The saturation field of the Hubbard model on the stacked honeycomb lattice

Spin-½ electrons move on an infinite three-dimensional lattice with sites A and B in each cell. Each cell's bonds, with the far end's cell offset in brackets, are of two types:
  α: A–B, B–A(1,0,0), B–A(0,1,0)
  β (between layers): A–A(0,0,1), B–B(0,0,1)
Each site has five bonds.

  H = −Σ_bonds t T_ij + Σ_sites (U/2) q_i²,

with T_ij = Σ_σ (c†_iσ c_jσ + h.c.) and q_i = n_i − 1. Here t = 1 and U = 3. There is n = 1 electron per site. A field adds −ω times the total Sᶻ. What is the least ω = ω_c at which the state with all spins up is a ground state?

Bounds are rounded outwards (lower ones down, upper ones up), and Lanczos's values of Δ up. Percentages come from the printed bounds.

A lower bound on ω_c. The polarized state cannot hop, and is an eigenstate of H with energy 0 per site. If one flipped spin changes H by Δ, a dilute gas of them wins for ω < −Δ. Apply S⁻_A − S⁻_B, summed over the cells R with phase exp(ik·R) at k = (0, 0, π). Lanczos's recursion from this state has the diagonal elements 0, 3, 3, 3, 3 and squared couplings 20, 25.6, 22.9, 12635/458. Two vectors give Δ = 1.5 − √(2.25 + 20) ≤ −3.2169, and further ones −4.6489, −5.3333 and −5.8076.
A larger basis has every configuration, up to translation, that H reaches in a few steps from a flip within one site. With 98 of them, the lowest Δ is about −3.000 at k = (0, 0, 0), −4.461 at (0, 0, π/2), −5.370 at (0, 0, π), −2.119 at (0, π, 0), −3.654 at (0, π, π/2), −4.584 at (0, π, π) and −4.468 at (2π/3, 2π/3, 2π/3). At k = (0, 0, π) the proved bounds are:
steps | configurations | ω_c is at least
1 | 12 | 3.2169
2 | 40 | 4.6530
3 | 98 | 5.3698
4 | 198 | 5.8446
6 | 572 | 6.3469
7 | 870 | 6.4855
The flip can also fall apart. A hole at k = (0, 0, π) changes H by at most −3.5000, and a distant down electron at k = (0, 0, 0) by at most −3.5000, so ω_c ≥ 7, which is better.

An upper bound. Spread the terms of one cell of H − ωSᶻ over equivalent places in a cluster operator h, or in several (I, II, …). The whole is then a positive sum of symmetric copies of these, so if all spins up is lowest in each, it is an exact ground state. The table has the least ω for which this was proved, with each type of term's total shared equally and with the shares optimized. In equal sharing, each of several clusters counts once for every symmetric copy that it has per cell. All sites are equivalent. Sites are named by position, so B100 is site B of cell (1,0,0).
row | sites | bonds | equal weights | optimized | excess over 7 | seconds
(a) | A000 A001; A000 B000 | 1β; 1α | 8.612 | 8.612 | 23% | <0.1
(b) | A000 B000 A001 | 1α 1β | 9.139 | 8.142 | 16% | <0.1
(c) | A000 B000 A001 B001 | 2α 2β | 7.913 | 7.913 | 13% | <0.1
(d) | A000 A001 B001 A002 | 1α 2β | 11.645 | 7.907 | 13% | 0.1
(e) | A000 B000 A001 B001 A002 | 2α 3β | 8.982 | 7.757 | 11% | 0.3
(f) | B000 A001 B001 B002 A011 | 2α 2β | 10.838 | 7.735 | 11% | 0.2
(g) | A000 B000 A001 B001 A002 B002 | 3α 4β | 7.973 | 7.661 | 9.4% | 0.6
(h) | B000 A001 B001 B002 A011 A101 | 3α 2β | 11.434 | 7.624 | 8.9% | 0.6
(i) | A000 B000 A001 B001 A002 B002 A011 | 4α 4β | 8.656 | 7.562 | 8.0% | 2
(j) | A000 B000 A001 B001 B002 A011 A101 | 4α 3β | 10.078 | 7.549 | 7.8% | 2

Row (a), with sites numbered from 1 as listed, has bonds β 12 in I and α 12 in II. At ω = 8.62, take
  h on I = −2 T_12 + 1.2(q_1² + q_2²)/2 − 6.896(Sᶻ_1 + Sᶻ_2)/2.
  h on II = −3 T_12 + 1.8(q_1² + q_2²)/2 − 10.344(Sᶻ_1 + Sᶻ_2)/2.
All spins up has −3.448 and −5.172. With Sᶻ lower by ½, 1, 3/2, … the lowest levels exceed that by about 0.32, 0.003, 3.77, 6.90 on I; 0.49, 0.005, 5.66, 10.34 on II. So ω_c ≤ 8.62. The table's 8.612 has a separate certificate, not shown, with less rounded coefficients.

Row (b) has bonds α 12, β 13. At ω = 8.15, take
  h = −3 T_12 − 2 T_13 + 2.071 q_1² + 0.786 q_2² + 0.143 q_3² − 8.147 Sᶻ_1 − 4.891 Sᶻ_2 − 3.262 Sᶻ_3.
All spins up has −8.15. The levels exceed that by about 0.32, 0.006, 2.04, 3.73, 10.88, 16.30. So ω_c ≤ 8.15. The table's 8.142 has a separate certificate.

Row (g) has bonds α 12 34 56, β 13 24 35 46. At ω = 7.67, take
  h = −0.769(T_12 + T_56)/2 − 2.231 T_34 − 2(T_13 + T_24 + T_35 + T_46)/4 + 0.895(q_1² + q_2² + q_5² + q_6²)/4 + 2.105(q_3² + q_4²)/2 − 5.291(Sᶻ_1 + Sᶻ_2 + Sᶻ_5 + Sᶻ_6)/4 − 10.049(Sᶻ_3 + Sᶻ_4)/2.
All spins up has −7.67. The levels exceed that by about 0.10, 0.003, 0.43, 0.71, 1.69, 2.50, 3.53, 4.38, 5.72, 6.54, 11.48, 15.34. So ω_c ≤ 7.67. The table's 7.661 has a separate certificate.

Row (h) has bonds α 23 35 36, β 13 34. At ω = 7.63, take
  h = −3(T_23 + T_35 + T_36)/3 − 2(T_13 + T_34)/2 + 0.475(q_1² + q_4²)/2 + 0.713(q_2² + q_5² + q_6²)/3 + 1.812 q_3² − 3.054(Sᶻ_1 + Sᶻ_4)/2 − 4.58(Sᶻ_2 + Sᶻ_5 + Sᶻ_6)/3 − 7.626 Sᶻ_3.
All spins up has −7.63. The levels exceed that by about 0.10, 0.002, 0.90, 1.46, 2.36, 2.92, 3.84, 4.39, 5.32, 5.87, 11.64, 15.26. So ω_c ≤ 7.63. The table's 7.624 has a separate certificate.

Row (j) is best, and equal weights reach only 7.913. Result: 7 ≤ ω_c ≤ 7.549. So no larger complex can lie more than 0.549 per flip below the best of the trial states. The upper bound comes from row (j), by a separate certificate that is not shown.